Free energy of the spin-½ XY antiferromagnet on the dual bow-tie lattice with two types of bond at T = 3

The infinite dual bow-tie lattice has sites A, B and C in each cell (x,y). With a bare letter meaning cell 0, the bonds of type 1 are the translates of A–B, A–C(0,−1) and B–C; those of type 2 are the translates of A–B(1,0) and B–C(−1,0). Each site has Pauli matrices X, Y, Z, and H is the sum of XᵢXⱼ + YᵢYⱼ over bonds of type 1 and (1/2) XᵢXⱼ + (1/2) YᵢYⱼ over bonds of type 2. Bound f = −T ln tr e^(−H/T) per site.

Bounds are rounded outwards (lower ones down, upper ones up). Gaps and their scale Δ come from the printed numbers, and Δ is rounded up.

Cover the lattice with copies of a tile of N sites. The product of their Gibbs states gives Nf ≤ −T ln tr e^(−H_tile/T) + ⟨cut bonds⟩ (Gibbs–Bogoliubov). For a lower bound, put bonds related by H's symmetries in one class, and divide each coupling in the tile by the share of its class that the tiles keep. H is then the mean of that tiling's symmetric images, and as f is concave in H, Nf is at least the scaled tile's free energy.

The tile 1 = B, 2 = C, 3 = A(0,1) has these levels, with Sᶻ = ΣZᵢ/2.
Sᶻ = ±1/2: on ↑↑↓, ↑↓↑, ↓↑↑, [0, 2, 0; 2, 0, 2; 0, 2, 0] gives −2√2, 0, 2√2
Sᶻ = ±3/2: 0
The trace is 2e^(0.9428) + 4 + 2e^(−0.943) ≈ 9.913, and the cut bonds average zero, so f ≤ −2.2938. It lacks a class of bond, and so gives no lower bound.

These are the bounds from the tiles found to keep the most squared coupling, with times that leave out that search.
N | bonds kept | f ≥ | f ≤ | time
3 | 2 of 5 | – | −2.2938 | 0.01 s
6 | 5 of 10 | – | −2.3448 | 0.01 s
9 | 8 of 15 | – | −2.3618 | 0.04 s
12 | 14 of 20 | −2.5626 | −2.3723 | 3 s

Now order the sites by y, then x, then letter. Give each a shield, a few earlier sites, and let h be its bonds to earlier sites. By strong subadditivity, f is at least the mean over sites of ⟨h⟩ − T[S(site and shield) − S(shield)]. Each term alone is at least −T ln λmax(R), where R is e^(−h/T) traced over the site.
A has the earlier neighbour C(0,−1), and R = 2.231. Its shield then grows by C(−1,0), A(−1,0), C(1,−1), C(2,−1).
B has the earlier neighbours A, C(−1,0), A(−1,0), and R has eigenvalues 2.073 (×2), 2.231 (×2), 2.352 (×2), 2.754 (×2). Its shield then grows by C(1,−1), C(2,−1).
C has the earlier neighbour B, and R = 2.231. Its shield then grows by A, C(1,−1), C(−1,0), C(2,−1).
So −ln(2.231 × 2.754 × 2.231) gives f ≥ −2.62. The Markov entropy decomposition instead minimizes that mean over density matrices that agree wherever their images under H's symmetries overlap, with shields grown to k sites. Its gap to the best tiling's f ≤ −2.3723 is given relative to Δ = 0.381, the most that the best lower bound lets f lie below −T ln 2.
k | unknown averages | f ≥ | gap/Δ | time
1 | 23 | −2.5615 | 50% | 0.2 s
2 | 25 | −2.4959 | 32% | 0.2 s
3 | 51 | −2.4674 | 25% | 0.2 s
4 | 165 | −2.4607 | 23% | 0.4 s
5 | 680 | −2.4602 | 23% | 2 s

These are some uncertified averages in the density matrices that attain those bounds, with a dash where none of them holds the sites.
average | k = 1 | k = 2 | k = 5
⟨XX⟩ on A, B | −0.361 | −0.327 | −0.313
⟨XX⟩ on A, C(0,−1) | −0.322 | −0.322 | −0.322
⟨XX⟩ on A, B(1,0) | −0.339 | −0.251 | −0.169
⟨XX⟩ on A, C(−1,0) | 0.554 | 0.176 | 0.054
⟨XX⟩ on C(0,−1), C(−1,0) | – | −0.396 | −0.019
⟨XX⟩ on A, A(−1,0) | 0.554 | 0.513 | 0.057
⟨XX⟩ on C(−1,0), A(−1,0) | 0.580 | 0.127 | 0.117

For comparison, the high-temperature series −T ln 2 − (7/6)T⁻¹ + (41/72)T⁻³ is no bound. It is set beside the bounds on f here.
T | k = 4 ≥ | tiles ≤ | series
12 | −8.415 | −8.393 | −8.415
6 | −4.353 | −4.309 | −4.351
3 | −2.461 | −2.372 | −2.447
3/2 | −1.759 | −1.567 | −1.649
3/4 | −1.656 | −1.327 | −0.726